A two-dimensional donor with Rashba coupling, in an in-plane Zeeman field

In effective atomic units, H = ½p² + 1.5(σ_xp_y − σ_yp_x) − 0.1σ_x − 1/r, with Pauli matrices σ. Enclose E, the second level with even parity under x → −x combined with σ_x, in the 2D continuum.

Bounds are rounded outwards (lower ones down, upper ones up), and each ε up to which W ≥ 0 is proved is rounded down. Gaps and percentages come from the printed numbers.

Without the attraction, H₀ has the lowest band ½p² − √((1.5p_y − 0.1)² + (1.5p_x)²). At its minimum the spin lies along the field, and the energy is E₀ = −1.5²/2 − 0.1 = −1.225. Below, a label (m, spin) stands for its normalized projection on the mirror sector, so that m = 0 with ↑ has the spinor (|↑⟩ + |↓⟩)/√2.

Giving 0.15p² to the attraction puts its second level in this sector, n = 3/2, at −(2/9)/0.3. Then the band of H₀ − 0.15p² starts at −1.5²/1.4 − 0.1 = −239/140. Together, E ≥ −2.4479.

To prove E ≥ ε, show that H − ε has at most one negative eigenvalue. For a share t of the kinetic energy, write H − ε = [t(p² + λ²)/2 − 1/r] + W. The bracket is diagonal in the Sturmians, which are Coulomb functions with the common exponent λ and ⟨1/r⟩ = 1. Its entries are tλn − 1, with n = radial nodes + |m| + ½, so only the first few are negative. If W ≥ 0, then W ≥ WP(PWP)⁻¹PW for any projector P (Aronszajn), and with P on a few Sturmians that leaves a finite matrix.

Now P takes all Sturmians with n ≤ N. The upper bound is Rayleigh–Ritz's in the same shells, with its own λ, and both are checked in interval arithmetic.
N | functions | λ | t | lower | upper | gap/binding | seconds, given λ
3/2 | 4 | 2 | 0.26 | −2.16 | −0.3 | 2.8 | 0.009
5/2 | 9 | 2 | 0.23 | −2.03 | −1.76 | 0.40 | 0.009
9/2 | 25 | 2 | 0.2 | −1.916 | −1.888 | 0.041 | 0.01
13/2 | 49 | 2 | 0.198 | −1.9018 | −1.8995 | 0.0034 | 0.02
19/2 | 100 | 2 | 0.198 | −1.900680 | −1.900631 | 7.3e-5 | 0.03
27/2 | 196 | 2 | 0.19 | −1.90065812 | −1.90065786 | 3.8e-7 | 0.04
The binding energy obeys 0.67565786 ≤ E₀ − E ≤ 0.67565812, and relative gaps use its lower end. The earlier lower bound falls short of the best upper one by 81% (shared kinetic energy).

Keeping only the lowest angular momenta, at N = 19/2 and the same λ, with t searched afresh:
max abs(m) | its weight in ψ at N = 27/2 (uncertified) | lower | upper
0 | 0.0012 | −2.49 | −0.3
1 | 0.5244 | −2.15 | −1.56
2 | 0.4632 | −1.9085 | −1.8941
3 | 0.0110 | −1.900728 | −1.90053
4 | 1.2e-4 | −1.900680 | −1.900631

At N = 19/2 and λ = 2, a small t leaves more Sturmians with tλn < 1, and a large t makes W ≥ 0 fail sooner:
t | 1/(tλ) | W ≥ 0 is proved up to ε = | lower
0.02 | 25.0 | −1.2880 | none found
0.05 | 10.0 | −1.3843 | −1.938
0.1 | 5.00 | −1.5500 | −1.90082
0.198 | 2.53 | −1.8988 | −1.900680
0.39 | 1.28 | −2.7243 | −2.725

The best Ritz function's moments (uncertified) are ⟨1/r⟩ ≈ 0.985, ⟨r⟩ ≈ 1.27, ⟨σ_xp_y − σ_yp_x⟩ ≈ −1.85 and ⟨σ_x⟩ ≈ 0.188.

Other levels, bounded the same way:
sector | level | lower | upper | level − E ≥ | ≤
odd mirror parity | 1 | −3.75958 | −3.75957 | −1.85893 | −1.85891
even mirror parity | 1 | −3.90384 | −3.90359 | −2.00319 | −2.00293

Varying the Zeeman field:
Zeeman field | E₀ | binding at least | at most
0 | −1.125 | 0.76619 | 0.76623
0.05 | −1.175 | 0.71856 | 0.71860
0.1 | −1.225 | 0.67565 | 0.67566
0.2 | −1.325 | 0.60327 | 0.60328
0.4 | −1.525 | 0.50280 | 0.50281